Squares of differential operators for a position-dependent mass

(a) On the line, with p = −i d/dx, let H = (1/2)px²p + p² + x⁴ − 3x². Enclose E₀, the infimum of ⟨H⟩.
(b) As in (a), with H = (1/2)px²p + p² + x⁴ − 6x².

Bounds are rounded outwards (lower ones down, upper ones up). Gaps and percentages come from the rounded numbers as printed.

(a) H is real, so take ψ real. Products are reduced by parts: ∫fψψ′ = −½∫f′ψ².

The squares
  ‖x²ψ − (13/8)ψ‖² = ⟨x⁴ − (13/4)x² + 169/64⟩
  (1/2)‖xψ′‖² = ⟨(1/2)px²p⟩
  ‖ψ′ + (1/2)xψ‖² = ⟨p² + (1/4)x² − 1/2⟩
add up to ⟨H + 137/64⟩, so E₀ ≥ −137/64 > −2.141.

Mixing xψ′ into the squares does better:
  ‖x²ψ + (7/10)xψ′ − (3/5)ψ‖² = ⟨(49/100)px²p + x⁴ − (33/10)x² + 39/50⟩
  (1/100)‖xψ′ + 2ψ‖² = ⟨(1/100)px²p + 1/50⟩
  ‖ψ′ + (8/15)xψ‖² = ⟨p² + (64/225)x² − 8/15⟩
  (7/450)‖xψ‖² = ⟨(7/450)x²⟩
These add up to ⟨H + 4/15⟩, so E₀ ≥ −4/15 > −0.267.

The state e^(−3x²/8) has ⟨px²p⟩ = 3/4, ⟨p²⟩ = 3/8, ⟨x⁴⟩ = 4/3 and ⟨x²⟩ = 2/3, so E₀ ≤ 3/8 + 3/8 + 4/3 − 2 = 1/12 < 0.084.

The state (1 + x²)e^(−3x²/4) has ⟨px²p⟩ = 13/12, ⟨p²⟩ = 5/12, ⟨x⁴⟩ = 37/27 and ⟨x²⟩ = 7/9, so E₀ ≤ 13/24 + 5/12 + 37/27 − 7/3 = −1/216 < −0.004.

So −0.267 ≤ E₀ ≤ −0.004, a gap of 13% of the height above the least value of H's Weyl symbol (1.98). Numerically (uncertified) E₀ ≈ −0.0179. On the same scale the lower bounds −2.141 and −0.267 miss it by 107% and 13%, and the upper bounds 0.084 and −0.004 by 5.1% and 0.70%.

(b) The squares
  ‖x²ψ − 3ψ‖² = ⟨x⁴ − 6x² + 9⟩
  (1/2)‖xψ′‖² = ⟨(1/2)px²p⟩
  ‖ψ′‖² = ⟨p²⟩
add up to ⟨H + 9⟩, so E₀ ≥ −9.

Mixing xψ′ into the squares does better:
  ‖x²ψ + (7/10)xψ′ − 2ψ‖² = ⟨(49/100)px²p + x⁴ − (61/10)x² + 27/5⟩
  (1/100)‖xψ′‖² = ⟨(1/100)px²p⟩
  ‖ψ′ + (1/4)xψ‖² = ⟨p² + (1/16)x² − 1/4⟩
  (3/80)‖xψ‖² = ⟨(3/80)x²⟩
These add up to ⟨H + 103/20⟩, so E₀ ≥ −103/20 = −5.15.

The state e^(−x²/4) has ⟨px²p⟩ = 3/4, ⟨p²⟩ = 1/4, ⟨x⁴⟩ = 3 and ⟨x²⟩ = 1, so E₀ ≤ 3/8 + 1/4 + 3 − 6 = −19/8 < −2.37.

The state (1 + 4x²)e^(−x²/2) has ⟨px²p⟩ = 147/68, ⟨p²⟩ = 25/34, ⟨x⁴⟩ = 483/68 and ⟨x²⟩ = 73/34, so E₀ ≤ 147/136 + 25/34 + 483/68 − 219/17 = −539/136 < −3.96.

So −5.15 ≤ E₀ ≤ −3.96, a gap of 25% of the height above the least value of H's Weyl symbol (4.71). Numerically (uncertified) E₀ ≈ −4.039. On the same scale the lower bounds −9.00 and −5.15 miss it by 105% and 24%, and the upper bounds −2.37 and −3.96 by 35% and 1.7%.